Which occupied and virtual blocks of T1 and T2 matter: 10 electrons in 8 orbitals of the molecule ONNC[SiH3] with its N2–N3 bond stretched to 2.50 Å

The molecule CH₈N₂OSi (SMILES ONNC[SiH3], with its heavy atoms numbered from the left), with its N2–N3 bond stretched from 1.38 to 2.50 Å. Bond lengths in Å: N3–C 1.46; N2–H7 1.02. We keep 10 electrons in 8 localized RHF/6-31G orbitals, and freeze the other 40. Filled in the mean field: 1 = σ(N2–H7), 2 = σ(N3–C), 3 = σ(N2–N3), 4 = sp(N2), 5 = sp(N3). Empty: 6 = σ*(N2–N3), 7 = σ*(N2–H7), 8 = σ*(N3–C).

H = Σ h_pq E_pq + ½ Σ (pq|rs)(E_pq E_rs − δ_qr E_ps), where E_pq = a_p†a_q + b_p†b_q, and a and b annihilate up and down electrons. Our bounds are for this finite model, defined by these rounded integrals, with h_pq = h_qp, (pq|rs) = (qp|rs) = (rs|pq) and all others zero. Repulsion integrals under 15 were replaced by their mean field. All energies are in millihartree.
h11 = −4184, h22 = −3955, h33 = −3801, h44 = −4029, h55 = −3863, h66 = −3784, h77 = −2991, h88 = −2877, h12 = −5, h13 = −81, h14 = −220, h15 = −8, h16 = −34, h17 = −482, h23 = −23, h25 = −204, h28 = −498, h34 = −120, h35 = −59, h36 = −69, h37 = 15, h38 = 45, h45 = −14, h46 = −78, h47 = −29, h56 = 108, h58 = −56, h67 = 24, h68 = 37, h78 = −3
(11|11) = 780, (11|22) = 180, (11|33) = 403, (11|44) = 508, (11|55) = 199, (11|66) = 367, (11|77) = 679, (11|88) = 173, (22|22) = 730, (22|33) = 341, (22|44) = 182, (22|55) = 511, (22|66) = 414, (22|77) = 171, (22|88) = 659, (33|33) = 449, (33|44) = 434, (33|55) = 378, (33|66) = 448, (33|77) = 364, (33|88) = 320, (44|44) = 796, (44|55) = 213, (44|66) = 400, (44|77) = 482, (44|88) = 177, (55|55) = 774, (55|66) = 459, (55|77) = 188, (55|88) = 490, (66|66) = 489, (66|77) = 334, (66|88) = 393, (77|77) = 657, (77|88) = 165, (88|88) = 652
(13|13) = 31, (14|14) = 21, (16|16) = 24, (17|17) = 170, (23|23) = 19, (25|25) = 30, (26|26) = 24, (28|28) = 169, (34|34) = 42, (35|35) = 26, (36|36) = 191, (37|37) = 16, (46|46) = 35, (47|47) = 34, (56|56) = 41, (58|58) = 31, (68|68) = 21
(11|14) = 18, (11|17) = 64, (11|36) = 172, (11|37) = 21, (11|38) = −18, (11|47) = 42, (11|56) = −16, (11|68) = −17, (22|25) = 19, (22|28) = 62, (22|36) = −158, (22|38) = 25, (22|58) = 37, (22|68) = 15, (33|13) = 24, (33|16) = 17, (33|17) = 80, (33|23) = 18, (33|28) = 66, (33|34) = 24, (33|35) = 17, (33|36) = 34, (33|46) = 22, (33|56) = −21, (44|14) = 19, (44|17) = 138, (44|28) = 21, (44|36) = 188, (44|37) = −27, (44|38) = −22, (44|47) = −35, (44|56) = −18, (44|67) = −34, (44|68) = −17, (55|13) = 15, (55|25) = 33, (55|28) = 143, (55|34) = 15, (55|36) = −178, (55|46) = 17, (55|68) = 31, (66|13) = 19, (66|17) = 77, (66|28) = 96, (66|34) = 18, (66|36) = −26, (66|46) = 19, (66|56) = −16, (77|13) = −18, (77|36) = 148, (77|37) = 20, (77|38) = −15, (77|47) = 36, (77|68) = −15, (88|28) = 19, (88|36) = −145, (88|38) = 24, (88|58) = 30, (88|68) = 17
(13|16) = 27, (13|17) = 18, (13|34) = 19, (13|46) = 17, (14|17) = 20, (14|47) = 17, (16|34) = 17, (16|46) = 15, (17|36) = 60, (17|37) = −18, (17|47) = −16, (23|26) = −20, (23|28) = 16, (23|68) = −16, (25|28) = 17, (25|58) = 23, (26|56) = 16, (26|68) = 19, (28|36) = −58, (34|46) = 38, (34|47) = −15, (35|56) = −32, (36|68) = −18

We want the energy E of the lowest singlet to within 2, using only some blocks of the three-index conditions. A block takes each factor from one class of the mean field's orbitals: occupied (o), {1,2,3,4,5}; virtual (v), {6,7,8}. The variational 2-RDM (two-electron reduced density matrix) lower bound, or bootstrap, is a semidefinite program. Its unknowns are the one- and two-body moments (expectation values), and it minimizes ⟨H⟩ under conditions that the true state meets. The moments that it finds, the minimizer, need not be those of any state. They can be taken real, and averaged over spin rotations. We start with the sum rules ⟨N⟩ = 10, ⟨E_pq N⟩ = 10⟨E_pq⟩ and ⟨S²⟩ = 0, and with ⟨O†O⟩ ≥ 0 for every O that removes two electrons (the P condition), adds two (Q) or moves one (G). At each step we try further conditions, shortlist them, and from that list keep the cheapest that meets the target, or else the cheapest that gains at least half as much as the best. A new block can be a matrix of its own, or share one with other blocks, which adds the entries between them. If it joins the last matrix that we kept, we count only the rise in cost.

For orbital 1, say, α1 = a1†a1, β1 = b1†b1, α1′ = 1 − α1, n1 = E11, m1 = 2 − n1, S1 is its spin, and d1 projects on double occupation. A configuration lists the number of electrons in each orbital. The upper bound comes from a truncated configuration-interaction (CI) trial state, here multireference CISD (up to two electrons moved from 22222000 or 22022200), at −23202.79. Its main configurations, with their weights rounded down, are 22222000 80.9%, 22022200 14.2%, 22121200 0.85%, 02222020 0.63%, 20222002 0.61%, 22122100 0.46%. We build several such states with the help of full CI, which is affordable here, and pick one with a small error. Full CI also guides the search, by showing how much is left to gain. Numbers are computed in floating point unless they are called proved. Proved bounds are rounded outwards. Unproved energies and gains can be off by 1 in their last digit, as we round them so that they add up. Working uses the printed numbers, an expectation value given without working uses the unrounded moments, and a 0 may be a small number rounded.

Step 1. P, Q and G give −23210.44, which leaves a gap of 7.65. We show a few of the moments, rounded, in units of 10⁻⁴. We mostly pick ones that differ a lot from the trial state's, or that a test below depends on.
moment | meaning | trial state | minimizer
m5 | holes in sp(N3) | 142 | 263
m1n7 | holes in σ(N2–H7) times electrons in σ*(N2–H7) | 346 | 426
m2m3 | holes in σ(N3–C) times holes in σ(N2–N3) | 80 | 194
m2n8 | holes in σ(N3–C) times electrons in σ*(N3–C) | 331 | 436
n6n7 | electrons in σ*(N2–N3) times electrons in σ*(N2–H7) | 86 | 294
E63 | an electron from σ(N2–N3) to σ*(N2–N3) | −522 | −553
E82² | a pair from σ(N3–C) to σ*(N3–C) | −1683 | −1905
Against the trial state, the minimizer changes the terms of H that move no electrons by +15.2. Among the others, it saves most on moving a pair from σ(N3–C) to σ*(N3–C) (−3.7), then an electron from σ(N2–N3) to σ*(N2–N3) (−3.0), then a pair from σ(N2–H7) to σ*(N2–H7) (−2.7).
With K = n6 + n7 + n8 electrons excited, ⟨K(K − 1)⟩/⟨K⟩ would be 1 for double excitations alone. It is 1.04 in the trial state and 1.25 in the minimizer, whose excitations come in larger bunches.

To find the numbered tests, we scan thousands of simple three-index inequalities at the minimizer, and pick a few that it breaks, favouring short ones with a large estimated gain.

Erdahl's T2 condition is ⟨O†O + OO†⟩ ≥ 0 for any sum O of products of a creator followed by two annihilators. The three-body terms cancel.
(1) This tests the amplitude for moving a pair from σ*(N2–N3) to σ*(N2–H7) with the T2 operators u = b6†a1a7 and v = b7†a1a6, writing (u,v) for ⟨u†v + vu†⟩.
(u,u) = ⟨α1β6′α7 + α1′β6α7′⟩ = ⟨½ n7 + ¼ m1n6 − ¼ m1n7 − ¼ n6n7 + ⅓ S1·S6 + ⅓ S1·S7 + ⅓ S6·S7⟩ = ½(267) + ¼(188) − ¼(426) − ¼(294) + ⅓(−7) + ⅓(−14) + ⅓(−13) ≈ −10.8, which is already impossible
(v,v) = ⟨α1α6β7′ + α1′α6′β7⟩ = ⟨½ n6 − ¼ m1n6 + ¼ m1n7 − ¼ n6n7 + ⅓ S1·S6 + ⅓ S1·S7 + ⅓ S6·S7⟩ = ½(3560) − ¼(188) + ¼(426) − ¼(294) + ⅓(−7) + ⅓(−14) + ⅓(−13) ≈ 1755
(u,v) = ⟨−a7†b7†b6a6⟩ = ⟨−½ E76²⟩ = −½(230) = −115
For O = 17u + v, (O,O) = 289(−10.8) + 1755 + 34(−115) ≈ −5276, which is impossible. The trial state gives 3740.

(2) This tests the amplitude for moving two electrons from σ(N3–C) and σ*(N2–N3) to σ(N2–N3) and σ*(N3–C) with the T2 operators u = E32a8, v = E62a8 and w = E68a8.
(u,u) = ⟨m2 − ½ m2m3 − ½ m2n8 + ½ m3n8 − 2 S2·S3⟩ = 242 − ½(194) − ½(436) + ½(155) − 2(−15) = 34.5
(v,v) = ⟨n8 + ½ m2n6 − ½ m2n8 − ½ n6n8 − 2 S2·S6⟩ = 261 + ½(255) − ½(436) − ½(210) − 2(4) = 57.5
(w,w) = ⟨½ n6 + d8 − ½ n6n8⟩ = ½(3560) + 110 − ½(210) = 1785
(u,v) = ⟨−½ E63n8 + E62E23⟩ = −½(−36) + 31 = 49
(u,w) = ⟨½ E32E86⟩ = ½(612) = 306
(v,w) = ⟨½ E82n8 + ½ E62E86⟩ = ½(39) + ½(34) = 36.5
For O = 6u − 3v − w, (O,O) = 36(34.5) + 9(57.5) + 1785 − 36(49) − 12(306) + 6(36.5) = −1672.5, which is impossible. The trial state gives 1746.

T1 is like T2, but for products of three annihilators.
A condition's cost is its number of Lagrange multipliers: one for an equation or inequality, and r(r + 1)/2 for each spin block with r rows, which makes 6304 for P, Q and G. Its least eigenvalue is that of its matrix at the current minimizer, in the moments' units, with a row for each distinct product of operators. Its gain is the rise in the bound when we add it and solve again.
condition | cost | least eigenvalue | gain
T1 on ooo | 875 | 8098 | 0.00
T1 on oov | 3315 | −28 | 1.00
T1 on ovv | 1155 | −24 | 0.13
T1 on vvv | 37 | 8063 | 0.00
T2 on o†oo | 9150 | −4.5 | 0.01
T2 on o†ov | 14175 | −30 | 1.05
T2 on o†vv | 1155 | 8041 | 0.00
T2 on v†oo | 3315 | 8056 | 0.00
T2 on v†ov | 5130 | −30 | 0.65
T2 on v†vv | 423 | −3.7 | 0.01
We keep T1 on oov, and the gap falls to 6.65.

Step 2.
moment | meaning | trial state | minimizer
m5 | holes in sp(N3) | 142 | 258
n6 | electrons in σ*(N2–N3) | 3356 | 3569
m2n6 | holes in σ(N3–C) times electrons in σ*(N2–N3) | 89 | 239
m2n8 | holes in σ(N3–C) times electrons in σ*(N3–C) | 331 | 426
E63 | an electron from σ(N2–N3) to σ*(N2–N3) | −522 | −575
⟨K(K − 1)⟩/⟨K⟩ is 1.21, against 1.04 in the trial state.

(3) This tests the amplitude for moving an electron from σ(N2–N3) to σ*(N2–N3) with the T1 operators u = a2b3a8, v = b2a6a8 and w = a2a8b8.
(u,u) = ⟨α2β3α8 + α2′β3′α8′⟩ = ⟨½ n8 + ¼ m2m3 − ¼ m2n8 − ¼ m3n8 − ⅓ S2·S3 + ⅓ S2·S8 − ⅓ S3·S8⟩ = 18
(v,v) = ⟨β2α6α8 + β2′α6′α8′⟩ = ⟨½ m2 − ¼ m2n6 − ¼ m2n8 + ¼ n6n8 − ⅓ S2·S6 − ⅓ S2·S8 + ⅓ S6·S8⟩ = 8
(w,w) = ⟨α2α8β8 + α2′α8′β8′⟩ = ⟨½ m2 + d8 − ½ m2n8⟩ = 10
(u,v) = ⟨−a6†b2†b3a2⟩ = ⟨⅙ E63m2 − ⅓ E62E23⟩ = −17
(u,w) = ⟨b8†b3α2′ − b8†b3α8⟩ = ⟨−½ E83n8 + ⅓ E83m2 − ⅙ E82E23⟩ = 12
(v,w) = ⟨a2†b8†b2a6⟩ = ⟨−⅙ E86m2 + ⅓ E82E26⟩ = −2
For O = 2u + 2v − w, (O,O) = 4(18) + 4(8) + 10 + 8(−17) − 4(12) − 4(−2) = −62, which is impossible. The trial state gives 61.

(4) This tests the amplitude for moving two electrons from σ(N3–C) and σ*(N2–N3) to σ(N2–N3) and σ*(N3–C) with the T2 operators u = E32a8, v = E62a8 and w = E68a8.
(u,u) = ⟨m2 − ½ m2m3 − ½ m2n8 + ½ m3n8 − 2 S2·S3⟩ = 69
(v,v) = ⟨n8 + ½ m2n6 − ½ m2n8 − ½ n6n8 − 2 S2·S6⟩ = 27
(w,w) = ⟨½ n6 + d8 − ½ n6n8⟩ = 1763
(u,v) = ⟨−½ E63n8 + E62E23⟩ = 48
(u,w) = ⟨½ E32E86⟩ = 302
(v,w) = ⟨½ E82n8 + ½ E62E86⟩ = 44
For O = 7u − 6v − w, (O,O) = 49(69) + 36(27) + 1763 − 84(48) − 14(302) + 12(44) = −1616, which is impossible. The trial state gives 2704.

From here on we list a block on its own only if its least eigenvalue is negative, and among the six lowest for single blocks. We try only a few shared matrices: up to five that add a block to the last matrix that we kept and, from step 3, up to two that pair new blocks of the other type, T1 or T2. Where there are more to choose from, we compare their least eigenvalues, and favour low ones. We solve with 12 conditions, and list 8.
condition | cost | least eigenvalue | gain
T1 on ovv | 1155 | −8.3 | 0.02
T2 on o†oo | 9150 | −1.3 | 0.00
T2 on o†ov | 14175 | −16 | 0.53
T2 on v†ov | 5130 | −12 | 0.10
T2 on v†vv | 423 | −5.5 | 0.00
T1 on oov and ooo in one matrix | 4175 | −13 | 0.20
T1 on oov and ovv in one matrix | 4980 | −36 | 1.06
T1 on oov and vvv in one matrix | 667 | −12 | 0.20
The last addition has cut the gain of T2 on v†ov from 0.65 to 0.10. We keep T1 on oov and ovv in one matrix, and the gap falls to 5.59.

Step 3.
moment | meaning | trial state | minimizer
m5 | holes in sp(N3) | 142 | 250
m2n6 | holes in σ(N3–C) times electrons in σ*(N2–N3) | 89 | 270
n6n8 | electrons in σ*(N2–N3) times electrons in σ*(N3–C) | 96 | 298
E63 | an electron from σ(N2–N3) to σ*(N2–N3) | −522 | −580
E82² | a pair from σ(N3–C) to σ*(N3–C) | −1683 | −1817

We solve with 12 conditions, and list 7.
condition | cost | least eigenvalue | gain
T2 on o†oo | 9150 | −4.0 | 0.01
T2 on o†ov | 14175 | −9.4 | 0.39
T2 on v†ov | 5130 | −2.2 | 0.01
T1 on oov, ovv and ooo in one matrix | 6125 | −26 | 0.74
T1 on oov, ovv and vvv in one matrix | 1042 | −19 | 0.27
T2 on o†ov and v†oo in one matrix | 30990 | −22 | 0.93
T2 on o†ov and v†ov in one matrix | 36180 | −19 | 0.86
We keep T1 on oov, ovv and ooo in one matrix, and the gap falls to 4.85.

Step 4.
moment | meaning | trial state | minimizer
m5 | holes in sp(N3) | 142 | 250
n6 | electrons in σ*(N2–N3) | 3356 | 3538
m5n6 | holes in sp(N3) times electrons in σ*(N2–N3) | 243 | 429
E63 | an electron from σ(N2–N3) to σ*(N2–N3) | −522 | −572
E71E63 | electrons from σ(N2–H7) to σ*(N2–H7) and from σ(N2–N3) to σ*(N2–N3) | −692 | −870
Against the trial state, the minimizer changes the terms of H that move no electrons by +12.3. Among the others, it saves most on moving an electron from σ(N2–N3) to σ*(N2–N3) (−3.0), then two electrons from σ(N2–H7) and σ(N2–N3) to σ*(N2–N3) and σ*(N2–H7) (−2.1), then a pair from σ(N2–H7) to σ*(N2–H7) (−2.1).

We solve with 10 conditions, and list 6.
condition | cost | least eigenvalue | gain
T2 on o†oo | 9150 | −1.6 | 0.00
T2 on o†ov | 14175 | −8.1 | 0.32
T2 on v†ov | 5130 | −0.97 | 0.01
T1 on oov, ovv, ooo and vvv in one matrix | 1372 | −5.0 | 0.12
T2 on o†ov and v†ov in one matrix | 36180 | −16 | 0.60
T2 on o†oo and o†ov in one matrix | 45825 | −14 | 0.61
We keep T2 on o†ov, and the gap falls to 4.53.

Step 5.
moment | meaning | trial state | minimizer
m5 | holes in sp(N3) | 142 | 241
n6 | electrons in σ*(N2–N3) | 3356 | 3551
m5n6 | holes in sp(N3) times electrons in σ*(N2–N3) | 243 | 414
E63 | an electron from σ(N2–N3) to σ*(N2–N3) | −522 | −577
E71E63 | electrons from σ(N2–H7) to σ*(N2–H7) and from σ(N2–N3) to σ*(N2–N3) | −692 | −868

We solve with 11 conditions, and list 6.
condition | cost | least eigenvalue | gain
T2 on v†ov | 5130 | −0.32 | 0.00
T2 on o†ov and o†oo in one matrix | 31650 | −13 | 0.29
T2 on o†ov and o†vv in one matrix | 9030 | −7.3 | 0.09
T2 on o†ov and v†oo in one matrix | 16815 | −6.8 | 0.21
T2 on o†ov and v†ov in one matrix | 22005 | −18 | 0.28
T2 on o†ov and v†vv in one matrix | 5148 | −2.6 | 0.03
We keep T2 on o†ov and v†oo in one matrix, and the gap falls to 4.32.

Step 6.
moment | meaning | trial state | minimizer
m5 | holes in sp(N3) | 142 | 234
n6 | electrons in σ*(N2–N3) | 3356 | 3550
m5n6 | holes in sp(N3) times electrons in σ*(N2–N3) | 243 | 402
E63 | an electron from σ(N2–N3) to σ*(N2–N3) | −522 | −581
E71² | a pair from σ(N2–H7) to σ*(N2–H7) | −1705 | −1824

We solve with 9 conditions, and list 5.
condition | cost | least eigenvalue | gain
T2 on v†ov | 5130 | −0.22 | 0.00
T2 on o†ov, v†oo and o†oo in one matrix | 42525 | −28 | 0.64
T2 on o†ov, v†oo and o†vv in one matrix | 12855 | −21 | 0.26
T2 on o†ov, v†oo and v†ov in one matrix | 30105 | −21 | 0.60
T2 on o†ov, v†oo and v†vv in one matrix | 7443 | −5.4 | 0.28
We keep T2 on o†ov, v†oo and v†ov in one matrix, and the gap falls to 3.72.

Step 7.
moment | meaning | trial state | minimizer
m5 | holes in sp(N3) | 142 | 240
n6 | electrons in σ*(N2–N3) | 3356 | 3551
m5n6 | holes in sp(N3) times electrons in σ*(N2–N3) | 243 | 405
E63 | an electron from σ(N2–N3) to σ*(N2–N3) | −522 | −583
E71² | a pair from σ(N2–H7) to σ*(N2–H7) | −1705 | −1818
Against the trial state, the minimizer changes the terms of H that move no electrons by +11.3. Among the others, it saves most on moving an electron from σ(N2–N3) to σ*(N2–N3) (−3.2), then a pair from σ(N2–H7) to σ*(N2–H7) (−1.9), then a pair from σ(N3–C) to σ*(N3–C) (−1.7).

We solve with 7 conditions, and list 3.
condition | cost | least eigenvalue | gain
T2 on o†ov, v†oo, v†ov and o†oo in one matrix | 56025 | −14 | 1.16
T2 on o†ov, v†oo, v†ov and o†vv in one matrix | 17580 | −8.3 | 0.27
T2 on o†ov, v†oo, v†ov and v†vv in one matrix | 10278 | −8.1 | 0.48
We keep T2 on o†ov, v†oo, v†ov and o†oo in one matrix, and the gap falls to 2.56.

We stop here, at our limit of seven steps.

T2′ extends T2 by letting each of its two squares add its own single annihilators, on any of the same orbitals, to O.
These seven additions cost 131540, and fall short of the target. Leaving out each matrix in turn would lose 0.02 and 2.29. For comparison, P, Q and G would leave 4.73 with all of T1 at a cost of 15792, or 1.83 with all of T2′ at a cost of 164856.

For the conditions that we kept, the Lagrange multipliers write H as a constant plus terms with nonnegative expectation values (a sum-of-squares certificate, too long to print). Rounding them and the trial state, checking in exact arithmetic and rounding the result outwards proves −23205.36 ≤ E ≤ −23202.79.
Evaluating the certificate in the trial state shows where the remaining gap is, rounded so as to add up: 0.30 in P, 0.35 in Q, 0.96 in G, 0.08 in T1 on oov, ovv and ooo in one matrix and 0.87 in T2 on o†ov, v†oo, v†ov and o†oo in one matrix. Full CI gives −23204.46, so 1.67 of the gap is the trial state's own error.